Sum-rule bounds on the Van Vleck susceptibility of fluoramine

Fluoramine, NH₂F, has the mirror plane yz, with z pointing from N to F and the NH₂ bisector tilted by ω from −z towards +y. It has N–H = 1.03 Å, N–F = 1.42 Å, ∠HNH = 104° and ω = 70°. Ĥ is the Coulomb Hamiltonian of 8 electrons (10 more are frozen) in 8 orbitals: 5a′² 6a′² 2a″² 7a′² of Hartree–Fock (RHF) in aug-cc-pVDZ, and the 4 virtual combinations spanning their coupled response to a magnetic field along x. Its rounded integrals define a finite-basis problem, not the continuum one. Energies are in Eh, with totals counted from E(RHF) = −154.988 Eh. The Fock levels are 5a′ −0.706 (66% on F), 6a′ −0.663 (75% on F), 2a″ −0.586 (61% on F), 7a′ −0.470 (76% on N), v₁ 0.326, v₂ 0.687, v₃ 0.964 and v₄ 1.728. Percentages are uncertified weights of orbitals on sets of like atoms and, below, of vectors in excitations i → a of the RHF determinant (only the largest are listed).

ψ is the lowest of 924 ¹A′ states (in Cs). An excited state n, at ω above it, has strength s = |⟨n|L_x|ψ⟩|², with the electrons' angular momentum taken about the centre of nuclear charge. Bound ξ_xx = ½Σs/ω in atomic units, from the sums m_k = Σsωᵏ, which are expectation values in ψ, and a sharp floor under ω. Bounds are rounded outwards. Widths are taken from the printed bounds; other table entries, intermediate steps and diagnostics use unrounded values.

L_x takes ψ into 923 excited ¹A′ states, as 23% 2a″ → v₂, 22% 7a′ → v₁ and 16% 6a′ → v₃. The lowest (96% 7a′ → v₁) has ω ≥ Δ = 0.413. Both ψ and Δ come from an untimed diagonalization, and are then verified. The sums are m₀ = 11.5024, m₁ = 12.7385, m₂ = 17.3565 and m₃ = 27.4576. Putting every ω at Δ gives Unsöld's ξ_xx ≤ ½m₀/Δ = 5.7512/0.413 ≈ 14.0. The mean is a₁ = m₁/m₀ = 1.1075, so by convexity ξ_xx ≥ 5.7512/1.1075 ≈ 5.19. With the variance b₁² = m₂/m₀ − a₁² ≈ 0.2825, the worst case is a 2×2 matrix with elements a₁, b₁ and a* that has one level at Δ. That needs a* = 0.413 + 0.2825/(1.1075 − 0.413) ≈ 0.8198, so ξ_xx ≤ 5.7512/(1.1075 − 0.2825/0.8198) ≈ 7.54. From m₃ the true element is a₂ ≈ 1.427, and 5.7512/(1.1075 − 0.2825/1.427) ≈ 6.32 is a lower bound again. In general the sums through m_2k fix k Lanczos steps, and ξ_xx = ½m₀/(a₁ − b₁²/(a₂ − b₂²/…)). As the derivatives of 1/ω alternate in sign, this is too low when cut off after a_k (Gauss), and too high when closed by the a* that puts a pole at Δ (Radau):
k | a_k | b_k | a* | ξ_xx ≥ | ≤ | width/middle
1 | 1.107 | 0.5315 | 0.8198 | 5.19 | 7.54 | 37%
2 | 1.427 | 0.6210 | 1.048 | 6.32 | 6.85 | 8.0%
3 | 1.501 | 1.000 | 2.621 | 6.64 | 6.80 | 2.4%
4 | 3.188 | 0.7938 | 1.524 | 6.756 | 6.782 | 0.38%
5 | 2.988 | 1.588 | 2.136 | 6.7678 | 6.7767 | 0.13%
6 | 3.180 | 1.582 | 2.810 | 6.7725 | 6.7757 | 0.047%
7 | 4.244 | 1.713 | 2.459 | 6.7742 | 6.7753 | 0.016%

The 7 steps take 10 ms. At k = 2, Gauss puts the rounded strengths 7.41 at 0.712 and 4.09 at 1.822, and Radau 2.65 at 0.413, 6.80 at 1.083 and 2.05 at 2.087. The uncertified spectrum's main lines are 2.26 at 0.414 (96% 7a′ → v₁), 1.92 at 0.937 (95% 2a″ → v₂) and 2.17 at 1.038 (89% 7a′ → v₃). Radau's pole at Δ gives 47% of its bound, and the real level 40% of ξ_xx. The upper side has 13% of the unrounded slack.

For comparison, coupled Hartree–Fock with all electrons and all of aug-cc-pVDZ gives ξ_xx = 8.70 (uncertified).